A moment bootstrap for the attractive Hubbard model on a chain with four-rings and four sites per cell at n = 1

Spin-½ electrons move on an infinite one-dimensional lattice with sites A, B, C and D in each cell. Each cell's bonds, with the far end's cell offset in brackets, are of four types:
  α: A–B, B–D
  β: A–C, C–D
  γ: B–B(1)
  δ: D–A(1)
Coordination numbers are 3 for A and D, 4 for B, and 2 for C.

  H = −Σ_bonds t T_ij + Σ_sites (U/2) q_i²,

with T_ij = Σ_σ (c†_iσ c_jσ + h.c.) and q_i = n_i − 1. Here t = 1 and U = −1. There is n = 1 electron per site, and e is the ground-state energy per site. Which families of operators raise the lower bound on e most?

Bounds on e are rounded outwards (lower ones down, upper ones up). Gaps and percentages come from the rounded bounds.

For any operators O_a, the matrix ⟨O_a† O_b⟩ is positive semidefinite. The expectation values (moments) of a ground state averaged over the symmetries of H, particle–hole included, obey this. So the least energy of all symmetric moments that do, and that have the given density, is a lower bound, which a sum of squares certifies. Sites are named by position, so B1 is site B of cell 1. The equations of motion
  [c↑(A1), H] = −[c↑(D0) + c↑(B1) + c↑(C1)] − (n↓(A1) − ½) c↑(A1),
  [c↑(B1), H] = −[c↑(B0) + c↑(A1) + c↑(D1) + c↑(B2)] − (n↓(B1) − ½) c↑(B1),
  [c↑(C0), H] = −[c↑(A0) + c↑(D0)] − (n↓(C0) − ½) c↑(C0)
suggest which O to try.

Positive density matrices on single bonds, kept throughout, give e ≥ −3.26040. At that optimum the amplitudes g = ⟨c†_i↑ c_j↑⟩ around site B have Σg² = 4 × 0.4983² ≈ 0.993, above Pauli's limit ⟨n↑⟩(1 − ⟨n↑⟩) = 0.500 × 0.500 ≈ 0.250. Operators are taken from windows: those of radius 0 to 3, counted in bonds, around the sites D0 A1 hold 2, 6, 10 and 16 sites. Taking as O every c_i and c†_i in the largest window gives −1.91161. That optimum has Σg² = 2 × 0.1680² + 2 × 0.2566² ≈ 0.188. The site is empty, spin up, spin down or doubly occupied with probabilities 0.4646, 0.0354, 0.0354 and 0.4646, for which Cauchy–Schwarz allows 0.0354(√0.4646 + √0.4646)² ≈ 0.066, so no state has these moments. Adding b_iσ = (2n_i,−σ − 1)c_iσ gives −1.74353. With windows of radius 0, 1, 2 and 3 this bound is −3.26040, −2.07402, −1.79698 and −1.74353.

Upper bounds come from trial states. Uncorrelated sites, filled at random so as to minimize just the on-site terms, have energy −0.5. A Hartree–Fock state with no appreciable local spins and about equal densities on equivalent sites gives e ≤ −1.68161. Matrix-product states of bond dimension 16, 40 and 100 give e ≤ −1.62119, −1.66787 and −1.68687. A gap is the distance from a lower bound to −1.68687, relative to the energy −0.5 + 1.68687 = 1.18687 gained over the uncorrelated sites.

Each round now tries every remaining family and keeps the best. One-site operators fill the window of radius 2, and the others that of radius 1, which has 6 bonds. Here a pair i, j is a bond; a triple i, j, k is any three connected sites; l is two bonds from i; S is the spin. Adjoints and all spin components are included. The 4-site ρ is the density matrix of the sites B0 D0 A1 B1 and A0 B0 C0 D0. A ground state also has ⟨[H, O]⟩ = 0, which is tried for number-conserving O of low degree whose equation needs no new moments. Each entry is the rise of the rounded lower bound, in percent of the distance 0.05666 from −1.74353 to the upper bound, and 0 stands for anything under 0.05.
family | new moments at first | round 1 | round 2 | round 3 | round 4 | round 5 | round 6
{n_i, n_i², S_i, c†_i c_j} | 99 | 0 | 0 | 0 | 0.1 | 0.1 | 0
{c_i c_i, c_i c_j} | 33 | 0 | 0 | 0 | 0 | 0 | 0
q_i c_j | 99 | 1.7 | 0.8 | 1.8 | 2.3 | 5.3 | kept
S_i c_j | 108 | 2.2 | 1.7 | kept | kept | kept | kept
c†_i c_j c_j | 95 | 0.3 | 0.1 | 2.5 | 3.0 | kept | kept
S_i S_j | 19 | 0 | 0 | 0 | 0 | 0 | 0
{c†_i b_j, b†_i b_j} | 112 | 0 | 0 | 0 | 0 | 0 | 0
c†_i c_j c_k | 459 | 0.1 | 0 | 3.9 | kept | kept | kept
q_i c_l | 95 | 1.2 | 1.1 | 1.8 | 2.2 | 2.3 | 1.6
4-site ρ | 516 | 0.3 | 0.1 | 2.1 | 2.1 | 2.1 | 1.1
⟨[H, O]⟩ = 0 | 0 | 6.2 | kept | kept | kept | kept | kept
Once S_i c_j is in, the gain from c†_i c_j c_k grows from 0% to 3.9%. Once c†_i c_j c_j is in, the gain from q_i c_j grows from 2.3% to 5.3%.

In the ladder each row adds to those above it. The last columns are some uncertified means at one optimum. Sums and limits use their unrounded values.
added | moments | largest matrix | seconds for this solve alone | lower bound | gap | T_ij on α | T_ij on β | T_ij on γ | T_ij on δ | S_i·S_j on α | Σg² | its Cauchy–Schwarz limit
bonds only | 27 | 4 | <0.1 | −3.26040 | 133% | 1.993 | 1.993 | 1.993 | 1.993 | −0.344 | 0.993 | 0.248
c_i | 43 | 16 | <0.1 | −1.91161 | 19% | 0.672 | 1.154 | 1.026 | 1.142 | −0.036 | 0.188 | 0.066
b_i | 82 | 32 | <0.1 | −1.74353 | 4.8% | 0.630 | 1.156 | 1.046 | 1.102 | −0.108 | 0.186 | 0.237
⟨[H, O]⟩ = 0 | 82 | 32 | <0.1 | −1.74004 | 4.5% | 0.620 | 1.161 | 1.044 | 1.104 | −0.094 | 0.184 | 0.238
S_i c_j | 190 | 44 | <0.1 | −1.73908 | 4.4% | 0.622 | 1.160 | 1.043 | 1.105 | −0.036 | 0.184 | 0.238
c†_i c_j c_k | 690 | 92 | 0.6 | −1.73686 | 4.2% | 0.624 | 1.165 | 1.041 | 1.109 | −0.036 | 0.184 | 0.238
c†_i c_j c_j | 807 | 104 | 0.7 | −1.73517 | 4.1% | 0.624 | 1.166 | 1.039 | 1.112 | −0.036 | 0.184 | 0.239
q_i c_j | 922 | 116 | 0.8 | −1.73215 | 3.8% | 0.623 | 1.162 | 1.039 | 1.121 | −0.036 | 0.184 | 0.240
q_i c_l | 1044 | 128 | 1 | −1.73122 | 3.7% | 0.616 | 1.163 | 1.047 | 1.125 | −0.036 | 0.185 | 0.241
all the others at once | 1687 | 128 | 5 | −1.73080 | 3.7% | 0.616 | 1.164 | 1.049 | 1.126 | −0.037 | 0.185 | 0.242
A spin with four neighbours has Σ_j S_i·S_j ≥ −1.5. In the row 'c_i', site B holds a spin with probability 0.071, which allows −0.107, yet the sum is −0.178. The later rows respect this to 0.01 at that site.

From the bound −1.73122 after round 6, leaving out c_i costs 0.24218; b_i costs 0.04604; ⟨[H, O]⟩ = 0 costs 0.00477; S_i c_j costs 0.00319; c†_i c_j c_j costs 0.00302; q_i c_j costs 0.00265; c†_i c_j c_k costs 0.00263; q_i c_l costs 0.00093.

The gap 0.04393 of the best bound splits among the terms of H by the difference of their uncertified means:
term | coefficient per site | mean in the bound | in the best trial state | part of the gap
q_i² on A and D | −0.25 | 0.5848 | 0.5677 | 0.0043
q_i² on B | −0.125 | 0.5920 | 0.5619 | 0.0038
q_i² on C | −0.125 | 0.6171 | 0.5841 | 0.0041
T_ij on α bonds | −0.5 | 0.6156 | 0.6251 | −0.0048
T_ij on β bonds | −0.5 | 1.1640 | 1.1431 | 0.0105
T_ij on γ bonds | −0.25 | 1.0488 | 0.9824 | 0.0166
T_ij on δ bonds | −0.25 | 1.1260 | 1.0882 | 0.0095
These approximate parts add up to 0.0440.

Result: −1.73080 ≤ e ≤ −1.68687, a gap of 3.7%.